Ising model on the hcp lattice: how to share the energy among clusters

The infinite hcp lattice consists of the integer points (x, y, z) with x − y ≡ 0 mod 3 for even z and x − y ≡ 1 mod 3 for odd z, with metric R² = x² + xy + y² + 2z². Each site has a spin σ = ±1, and H = Σ J σᵢσⱼ, counting each pair once, with couplings labelled by symmetry class.

class | R² | example | pairs per site
1 | 3 | (0,0,0) to (1,1,0), Δz = 0 | 3
1′ | 3 | (0,0,0) to (1,0,1), Δz = ±1 | 3
2 | 6 | (0,0,0) to (0,2,1) | 3

Bound the ground-state energy per site, E₀, for (J₁, J₁′, J₂) = (10, 11, 1), (3, 3, 2) and (5, 3, −3).

With spatial averages C = ⟨σᵢσⱼ⟩, the energy per site is E = 3J₁C₁ + 3J₁′C₁′ + 3J₂C₂. If a cluster's energy ε averages to E over its symmetry images, then E₀ ≥ min ε. Equal shares divide each coefficient by the number of such terms in the cluster. Optimized shares, from a linear program, move weight between terms that are congruent under the lattice's symmetries. Consistent marginals also allow differences of congruent products that are not in H, which average to zero too. Every bound is checked exactly on all states. The clusters need not be nested, and a site's letter also stands for its value.

sites | cluster | terms in C₁, C₁′, C₂ | states up to symmetry
6 | a (0,0,0), b (1,1,0), c (−1,2,0), d (1,0,1), e (−1,1,1), f (0,2,1) | 6, 6, 3 | 13
8 | a (1,0,−1), b (1,−2,0), c (2,−1,0), d (0,0,0), e (3,0,0), f (1,1,0), g (−1,2,0), k (1,0,1) | 9, 6, 6 | 60
9 | a (0,0,0), b (1,1,0), c (−1,2,0), d (1,0,1), e (−1,1,1), f (0,2,1), g (0,0,2), k (1,1,2), l (−1,2,2) | 9, 12, 6 | 74
10 | a (2,−1,0), b (0,0,0), c (3,0,0), d (1,1,0), e (−1,2,0), f (2,2,0), g (0,3,0), k (1,0,1), l (2,1,1), m (0,2,1) | 15, 9, 6 | 208
13 | a (1,0,−1), b (2,1,−1), c (0,2,−1), d (2,−1,0), e (0,0,0), f (3,0,0), g (1,1,0), k (−1,2,0), l (2,2,0), m (0,3,0), o (1,0,1), p (2,1,1), r (0,2,1) | 18, 18, 12 | 872

The 6-site cluster can be checked by hand. The table below lists its states up to symmetry and a flip of all spins, with their sums of the terms in C₁, C₁′, C₂, and their energies.
For (10, 11, 1), equal shares for (C₁, C₁′, C₂) are (5, 11/2, 1), which gives ε₁ ≥ −20.
For (3, 3, 2), equal shares are (3/2, 3/2, 2), which gives ε₂ ≥ −6.
For (5, 3, −3), equal shares are (5/2, 3/2, −3), which gives ε₃ ≥ −17.

abcdef | sums of its terms | 2ε₁ | 2ε₂ | 2ε₃
++++++ | 6, 6, 3 | 132 | 48 | 30
+++++− | 2, 2, 1 | 44 | 16 | 10
++++−− | 2, −2, −1 | −4 | −4 | 10
+++−−− | 6, −6, −3 | −12 | −12 | 30
++−++− | −2, 2, −1 | 0 | −4 | 2
++−+−− | −2, 2, −3 | −4 | −12 | 14
++−−++ | −2, −2, 3 | −36 | 0 | −34
++−−+− | −2, −2, 1 | −40 | −8 | −22

For (10, 11, 1), take σ = −1 only where y + 2z ≡ 0, 1 mod 4 (8-site cell). Its moments (C₁, C₁′, C₂) are (−1/3, −1/3, 1/3), so E₀ ≤ −20. The table gives a lowest state of each cluster under equal shares, and its lower bounds. Gaps, in brackets, are relative to the ordering energy (a uniformly random configuration’s energy minus this one’s), 20. Consistent marginals gain nothing over optimized shares on these clusters. An entry “same” repeats the bound to its left.

sites | lowest state | equal | optimized
6 | ++−−+− | −20 | same
8 | ++−−+−++ | −40 (100%) | −22 (10%)
9 | ++−−+−++− | −20 | same
10 | ++−+−+−−−+ | −67/3 (12%) | −20
13 | ++−+−−−+−+++− | −23 (15%) | −20

So E₀ = −20. On 8 sites equal shares pick ++−−+−++, which, averaged over the cluster's symmetries, gives ⟨cd⟩ = 1 but ⟨bc⟩ = −1, although these are congruent.

For (3, 3, 2), take σ = −1 only where z ≡ 0 mod 2 (2-site cell). Its moments are (1, −1, −1), so E₀ ≤ −6. Gaps, in brackets, are relative to the ordering energy, 6. Consistent marginals gain nothing over optimized shares on these clusters.

sites | lowest state | equal | optimized
6 | +++−−− | −6 | same
8 | ++−−−+−+ | −8 (33%) | same
9 | +++−−−+++ | −6 | same
10 | +++−+++−−− | −36/5 (20%) | −6
13 | ++−−+−−++−++− | −7 (17%) | −6

So E₀ = −6. On 10 sites equal shares pick +++−+++−−−, which gives ⟨ad⟩ = −1 but ⟨kl⟩ = 1.

For (5, 3, −3), take σ = −1 only where x + y ≡ 0 mod 2 (4-site cell, B19 order). Its moments are (−1/3, −1/3, 1), so E₀ ≤ −17. Gaps, in brackets, are relative to the ordering energy, 17. Consistent marginals gain nothing over optimized shares on these clusters.

sites | lowest state | equal | optimized
6 | ++−−++ | −17 | same
8 | ++−−+−++ | −23 (35%) | −17
9 | ++−−++++− | −17 | same
10 | ++−−−++−++ | −17 | same
13 | ++−+−+−+−+++− | −17 | same

So E₀ = −17.

The linear programs for the two largest clusters took 0.08 s on 10 sites and 0.3 s on 13 sites.